Ground-state bootstrap of a triangle of double wells

On the whole of ℝ³, with ħ = 1, H = ½(p_x² + p_y² + p_z²) + V and
  V = −0.5(x² + y² + z²) + (x⁴ + y⁴ + z⁴) + 3(xy + xz + yz) + 0.5x.
Bound the ground energy E₀ on both sides.

Bounds, including derived ones, are rounded outwards (lower ones down, upper ones up). Widths, growth factors and percentages come from the printed numbers.

Expanded, V = x⁴ + y⁴ + z⁴ − 0.5x² + 3xy + 3xz − 0.5y² + 3yz − 0.5z² + 0.5x. The ground state is invariant under (y, z) → (z, y). The partial derivatives of V are
  V_x = 4x³ − x + 3y + 3z + 0.5
  V_y = 4y³ + 3x − y + 3z
  V_z = 4z³ + 3x + 3y − z
Stationarity, ⟨[H, O]⟩ = 0, gives
  O = xp_x: ⟨p_x²⟩ = 4⟨x⁴⟩ − ⟨x²⟩ + 3⟨xy⟩ + 3⟨xz⟩ + 0.5⟨x⟩
  O = yp_y: ⟨p_y²⟩ = 4⟨y⁴⟩ + 3⟨xy⟩ − ⟨y²⟩ + 3⟨yz⟩
  O = p_x: 4⟨x³⟩ − ⟨x⟩ + 3⟨y⟩ + 3⟨z⟩ + 0.5 = 0
  O = p_y: 4⟨y³⟩ + 3⟨x⟩ − ⟨y⟩ + 3⟨z⟩ = 0
  O = xp_y − yp_x: −4⟨x³y⟩ + 4⟨xy³⟩ + 3⟨x²⟩ + 3⟨xz⟩ − 3⟨y²⟩ − 3⟨yz⟩ − 0.5⟨y⟩ = 0
So E₀ = ⟨ε⟩, with ε = 3x⁴ + 3y⁴ + 3z⁴ − x² + 6xy + 6xz − y² + 6yz − z² + 0.75x.

Every state has ⟨O†O⟩ ≥ 0, and the ground state also has ⟨O†[H, O]⟩ ≥ 0, as O cannot lower its energy. For O = ∂_x + W, with a polynomial W, these are ⟨P⟩ ≥ 0 and ⟨N⟩ ≥ 0, where
  P = xV_x + W² − W_x, N = ½V_xx − 2WV_x + 0.5|∇W|², and likewise in the other variables.

From below:
  O = ∂_x + 0.5 + 1.1x + 0.7y + 0.7z − 0.4x² + 0.1xy + 0.1xz + 0.1yz: P₁ = 4.16x⁴ − 0.08x³y − 0.08x³z + 0.01x²y² − 0.06x²yz + 0.01x²z² + 0.02xy²z + 0.02xyz² + 0.01y²z² − 0.88x³ − 0.34x²y − 0.34x²z + 0.14xy² + 0.5xyz + 0.14xz² + 0.14y²z + 0.14yz² − 0.19x² + 4.64xy + 4.64xz + 0.49y² + 1.08yz + 0.49z² + 2.4x + 0.6y + 0.6z − 0.85
  O = ∂_y − 0.2 + 0.7x + 1.1y + 0.7z + 0.2x² + 0.1y² − 0.1yz: P₂ = 0.04x⁴ + 0.04x²y² − 0.04x²yz + 4.01y⁴ − 0.02y³z + 0.01y²z² + 0.28x³ + 0.44x²y + 0.28x²z + 0.14xy² − 0.14xyz + 0.22y³ − 0.08y²z − 0.14yz² + 0.41x² + 4.54xy + 0.98xz + 0.17y² + 4.58yz + 0.49z² − 0.28x − 0.64y − 0.18z − 1.06
  O = ∂_z − 0.2 + 0.7x + 0.7y + 1.1z + 0.2x² − 0.1yz + 0.1z²: P₃ = 0.04x⁴ − 0.04x²yz + 0.04x²z² + 0.01y²z² − 0.02yz³ + 4.01z⁴ + 0.28x³ + 0.28x²y + 0.44x²z − 0.14xyz + 0.14xz² − 0.14y²z − 0.08yz² + 0.22z³ + 0.41x² + 0.98xy + 4.54xz + 0.49y² + 4.58yz + 0.17z² − 0.28x − 0.18y − 0.64z − 1.06
  ε − 0.5P₁ − 0.5P₂ − 0.5P₃ = 0.88x⁴ + 0.04x³y + 0.04x³z − 0.025x²y² + 0.07x²yz − 0.025x²z² − 0.01xy²z − 0.01xyz² + 0.995y⁴ + 0.01y³z − 0.015y²z² + 0.01yz³ + 0.995z⁴ + 0.16x³ − 0.19x²y − 0.19x²z − 0.14xy² − 0.11xyz − 0.14xz² − 0.11y³ + 0.04y²z + 0.04yz² − 0.11z³ − 1.315x² + 0.92xy + 0.92xz − 1.575y² + 0.88yz − 1.575z² − 0.17x + 0.11y + 0.11z + 1.485
This is −1.5 plus a sum of squares, whose exact Gram matrix has size 10.
Hence E₀ ≥ −1.5.

From above:
  O = ∂_x + 3x + 0.3y + 0.3z: N₄ = −24x⁴ − 2.4x³y − 2.4x³z + 12x² − 17.4xy − 17.4xz − 1.8y² − 3.6yz − 1.8z² − 3x − 0.3y − 0.3z + 4.09
  O = ∂_y + 0.3x + 2.5y + 0.3z: N₅ = −2.4xy³ − 20y⁴ − 2.4y³z − 1.8x² − 14.4xy − 3.6xz + 11y² − 14.4yz − 1.8z² + 2.715
  O = ∂_z + 0.3x + 0.3y + 2.5z: N₆ = −2.4xz³ − 2.4yz³ − 20z⁴ − 1.8x² − 3.6xy − 14.4xz − 1.8y² − 14.4yz + 11z² + 2.715
  −ε − 0.14N₄ − 0.18N₅ − 0.18N₆ + 0.02V_x − 0.01V_y − 0.01V_z = 0.36x⁴ + 0.336x³y + 0.336x³z + 0.432xy³ + 0.432xz³ + 0.6y⁴ + 0.432y³z + 0.432yz³ + 0.6z⁴ + 0.08x³ − 0.04y³ − 0.04z³ − 0.032x² − 0.324xy − 0.324xz − 0.404y² − 0.312yz − 0.404z² − 0.41x + 0.082y + 0.082z − 1.54
This is −2.05 plus a sum of squares, whose exact Gram matrix has size 10.
Hence E₀ ≤ 2.05.

Give weight 1 to x, y and z and weight 2 to each momentum. Both conditions, for all O up to a total weight, and stationarity, for products of two such O, form a semidefinite program in the moments. Its least and greatest ⟨H⟩ bound E₀, and its duals are checked exactly. The width between the bounds is relative to the zero-point energy, E₀ − min V ≈ 3.50.

constraints | free moments | lower | upper | width | seconds
⟨V⟩ with position moments only | 21 | −2.9144 | none | — | 0.01
weight 2, without ⟨O†[H, O]⟩ ≥ 0 | 18 | −1.24 | none | — | 0.02
weight 2 (13 operators) | 28 | −1.24 | 1.72 | 0.85 | 0.04
weight 3 (32 operators) | 78 | 0.497 | 1.27 | 0.22 | 0.3
weight 4 (71 operators) | 149 | 0.5839 | 0.70 | 0.033 | 4
weight 5 (140 operators) | 297 | 0.585907 | 0.5875 | 4.6×10⁻⁴ | 65

Trial states give E₀ ≤ 1.02 (Hartree product) and E₀ ≤ 0.585928 (24 oscillator states a variable). The bootstrap's upper bound passes the first at weight 4.

With constraints left out at weight 3, each bound's distance from the opposite end of the best interval, [0.585907, 0.585928], grows by the factor in brackets:

restriction | lower | upper
momenta appear in no product | 0.43 (×1.8) | 1.58 (×1.5)
no O above weight 2 mixes variables | 0.45 (×1.5) | 1.33 (×1.1)
no O above weight 2 mixes three variables | 0.496 (×1.0) | 1.28 (×1.0)
⟨O†[H, O]⟩ ≥ 0 only to weight 2, stationarity kept | −1.24 (×21) | 1.72 (×1.7)
no O of weight 3 acts on x | 0.002 (×6.6) | 1.41 (×1.2)

The same constraints bound other means. The further columns are uncertified.

mean of | certified at weight 3 | a loose optimum at weight 2, without ⟨O†[H, O]⟩ ≥ 0 | Hartree product state
x | [−0.8, 0.4] | −0.054 | −0.83
y | [−0.24, 0.41] | 0.012 | 0.44
x² | [0.42, 0.91] | 0.96 | 0.87
y² | [0.42, 0.73] | 0.97 | 0.47
xy | [−0.43, −0.11] | −0.38 | −0.37
yz | [−0.44, 0.10] | −0.39 | 0.20
x⁴ | [0.50, 1.32] | 0.96 | 1.24
p_x² | [0.82, 1.49] | 0.55 | 1.47

O = y − z + 0.1xy − 0.1xz − 0.07y² + 0.07z² + 0.02x²y − 0.02x²z + 0.11xy² − 0.11xz² has zero mean, ⟨O[H, O]⟩ ≤ 1.0947 and ⟨O²⟩ ≥ 0.6359, so E₁ − E₀ ≤ 1.722 (diagonalization gives 0.697). A Gaussian with variances 0.16, 0.24 and 0.24, centred at (−0.84, 0.44, 0.44), gives E₀ ≤ 1.130, above the best upper bound by 16% of the zero-point energy. The harmonic approximation min V + ½Σω, with min V ≈ −2.914 and ω ≈ 1.84, 2.68, 4.19, gives 1.441, which is provably too high.